Exactly solvable pieces for the spin-1/2 Heisenberg model on a 1/3-depleted triangular lattice, J = (1, −1/2, 1)

Spins 1/2 sit on an infinite triangular lattice with 1/3 of its sites removed. Its 2D cell has four sites (A1, A2, B, C), and B(−1,0) is B shifted by (−1,0) cells. Each cell's seven bonds form three symmetry classes:
class 1, J₁ = 1: A1–B, A1–B(−1,0), A2–B, A2–B(−1,0) (making one-dimensional strands)
class 2, J₂ = −1/2: A1–C(0,−1), A2–C (making three-site paths)
class 3, J₃ = 1: A1–A2 (making dimers)
H = Σ J Sᵢ·Sⱼ counts each bond once, with ħ = 1. Bound the ground-state energy per site, e.

Decimal bounds are rounded outwards (lower ones down, upper ones up). Gaps and percentages come from the printed numbers.

Let cₖ be the mean of ⟨S·S⟩ over class k. The classes have 1, 1/2 and 1/4 bonds per site, so e = c₁ − (1/4)c₂ + (1/4)c₃. An operator inequality on a small piece, averaged over its symmetry copies, constrains c₁, c₂ and c₃ in any state. Minimizing e under such constraints gives a lower bound. A piece's sites are numbered as listed, and a sum of spins shares its letter with its quantum number.

Single bonds allow −3/4 ≤ c₁, c₂, c₃ ≤ 1/4, so e ≥ −1, with the optimum c = (−3/4, 1/4, −3/4).

Stars.
(a) On the three-arm star {A1, A2, B, B(−1,0)}, K = S₂+S₃+S₄ and T = S₁+K give S₁·K = (1/2)T(T+1) − (1/2)K(K+1) − 3/8, with minimum −5/4 at (K, T) = (3/2, 1) (next −3/4 at (1/2, 0), then 1/4 at (1/2, 1)). Its bonds 1–3, 1–4 (class 1) and 1–2 (class 3) give 2c₁ + c₃ ≥ −5/4, which the last optimum's −9/4 violates.
(b) On the four-arm star {B, A1, A2, A1(1,0), A2(1,0)}, K = S₂+S₃+S₄+S₅ and T = S₁+K give S₁·K = (1/2)T(T+1) − (1/2)K(K+1) − 3/8, with minimum −3/2 at (K, T) = (2, 3/2) (next −1 at (1, 1/2), then 0 at (0, 1/2)). Its four bonds of class 1 give 4c₁ ≥ −3/2, which the last optimum's −3 violates.
By c₂ ≤ 1/4, (a) and (b), e = (1/4)(−c₂) + (1/4)(2c₁ + c₃) + (1/8)(4c₁) ≥ −1/16 − 5/16 − 3/16 = −9/16, now at c = (−3/8, 1/4, −1/2).

Simplices.
(c) On the triangle {A1, A2, B}, T = S₁+S₂+S₃ gives S₁·S₂ + S₁·S₃ + S₂·S₃ = (1/2)T(T+1) − 9/8, with minimum −3/4 at T = 1/2 (next 3/4 at 3/2). Its bonds 1–3, 2–3 (class 1) and 1–2 (class 3) give 2c₁ + c₃ ≥ −3/4, which the last optimum's −5/4 violates.
By c₂ ≤ 1/4, (b) and (c), e = (1/4)(−c₂) + (1/8)(4c₁) + (1/4)(2c₁ + c₃) ≥ −1/16 − 3/16 − 3/16 = −7/16, now at c = (−3/8, 1/4, 0).

Complete multipartite pieces.
(d) On the square {A1, A2, B, B(−1,0)} (opposite corners first), K = S₁+S₂, L = S₃+S₄ and T = K+L give K·L = (1/2)T(T+1) − (1/2)L(L+1) − (1/2)K(K+1), with minimum −2 at (K, L, T) = (1, 1, 0) (next −1 at (1, 1, 1)). Its four bonds of class 1 give 4c₁ ≥ −2, which the last optimum's −3/2 satisfies.
They gain nothing, as c = (−3/8, 1/4, 0) still satisfies the one inequality kept for these pieces.

Pieces with weighted inner bonds.
(e) On the bow tie {B, A1, A2, A1(1,0), A2(1,0)}, K = S₂+S₃, L = S₄+S₅, M = K+L and T = S₁+M give 2S₁·M + S₄·S₅ + S₂·S₃ = T(T+1) − M(M+1) + (1/2)L(L+1) + (1/2)K(K+1) − 9/4, with minimum −5/2 at (K, L, M, T) = (0, 1, 1, 1/2) and (1, 1, 2, 3/2) (next −3/2 at (0, 0, 0, 1/2) and (1, 1, 1, 1/2)), up to swapping like groups of sites. Its bonds 1–2, 1–3, 1–4, 1–5 (class 1) and 2–3, 4–5 (class 3), counted with their weights, give 8c₁ + 2c₃ ≥ −5/2, which the last optimum's −3 violates.
By c₂ ≤ 1/4 and (e), e = (1/4)(−c₂) + (1/8)(8c₁ + 2c₃) ≥ −1/16 − 5/16 = −3/8, now at c = (−1/4, 1/4, −1/4).

Trial states give upper bounds.
Put B down and A1, A2 and C up in every cell. Then 4 of 4, 0 of 2 and 0 of 1 bonds are antiparallel, so c = (−1/4, 1/4, 1/4) and e ≤ −1/4 = −0.25.
On each antiparallel bond, with i up and j down, now apply exp(−2iθ SˣᵢSʸⱼ), and write s = sin θ, u = cos θ. These gates commute, and a partner of spin S shortens a site's mean spin by u^(2S). Summing 2S over a site's partners gives m = 2 (A1, A2), 4 (B) and 0 (C). With g = uᵐ⁻¹, a gated bond's ⟨S·S⟩ is multiplied by gᵢgⱼ + s(gᵢ + gⱼ), and any other's by u^(2S) for each partner that its ends don't share:
  c₁ = −(1/4)u⁴ − (1/4)su − (1/4)su³
  c₂ = (1/4)u²
  c₃ = 1/4
At s = 0.33, c ≈ (−0.34579, 0.22278, 0.25) and e ≤ −0.3389.
Or isolate the bond {A1, A2} and the braced square {A1(1,0), A2(1,0), B, B(1,0)}, repeated by (2,0) and (0,1), and leave the other two spins unpolarized. Rotation-averaged ground states make all other bonds vanish. On {A1(1,0), A2(1,0), B, B(1,0)}, K = S₃+S₄ and T = S₁+S₂+K give S₁·S₂ + S₁·K + S₂·K = (1/2)T(T+1) − (1/2)K(K+1) − 3/4, with minimum −7/4 at (K, T) = (1, 0). So e ≤ (−3/4 − 7/4)/8 = −5/16 = −0.3125.

Each row keeps the pieces above it, except in the last column. Gaps run from the exact fractions above to the −0.3389 of the gated state, relative to its magnitude.
pieces added | inequalities kept for these pieces (the strongest for each left side) | e ≥ | gap | e ≥ from these and single bonds
single bonds | 6 | −1.0000 | 195% | −1.0000
stars | 9 | −0.5625 | 66% | −0.5625
simplices | 1 | −0.4375 | 29% | −0.5000
complete multipartite pieces | 1 | −0.4375 | 29% | −0.7500
pieces with weighted inner bonds | 16 | −0.3750 | 11% | −0.3750
The last column also rests on:
  for simplices, e = (1/4)(−c₂) + (1/4)(−c₃) + (1/2)(2c₁ + c₃) ≥ −1/16 − 1/16 − 3/8 = −1/2
  for complete multipartite pieces, e = (1/4)(−c₂) + (1/4)c₃ + (1/4)(4c₁) ≥ −1/16 − 3/16 − 1/2 = −3/4
Of the inequalities kept in all rows together, 22 aren't printed above, as no bound in the table needs them.

So −0.3750 ≤ e ≤ −0.3389. The gated state leaves slack 0.0272 in c₂ ≤ 1/4 and 0.2337 in (e). Multiplied by 1/4 and 1/8, that is 19% and 81% of the gap of 0.0361. With e ≤ −0.3389, the inequalities above force −0.375 ≤ c₁ ≤ −0.177; c₂ ≥ 0.105; c₃ ≥ −0.395.

Varying J₃ alone needs no new inequality. The bound is then a broken line:
J₃ | optimal c | e ≥
0 to 1 | (−3/8, 1/4, 1/4) | −7/16 + (1/16)J₃
1 to 2 | (−1/4, 1/4, −1/4) | −5/16 − (1/16)J₃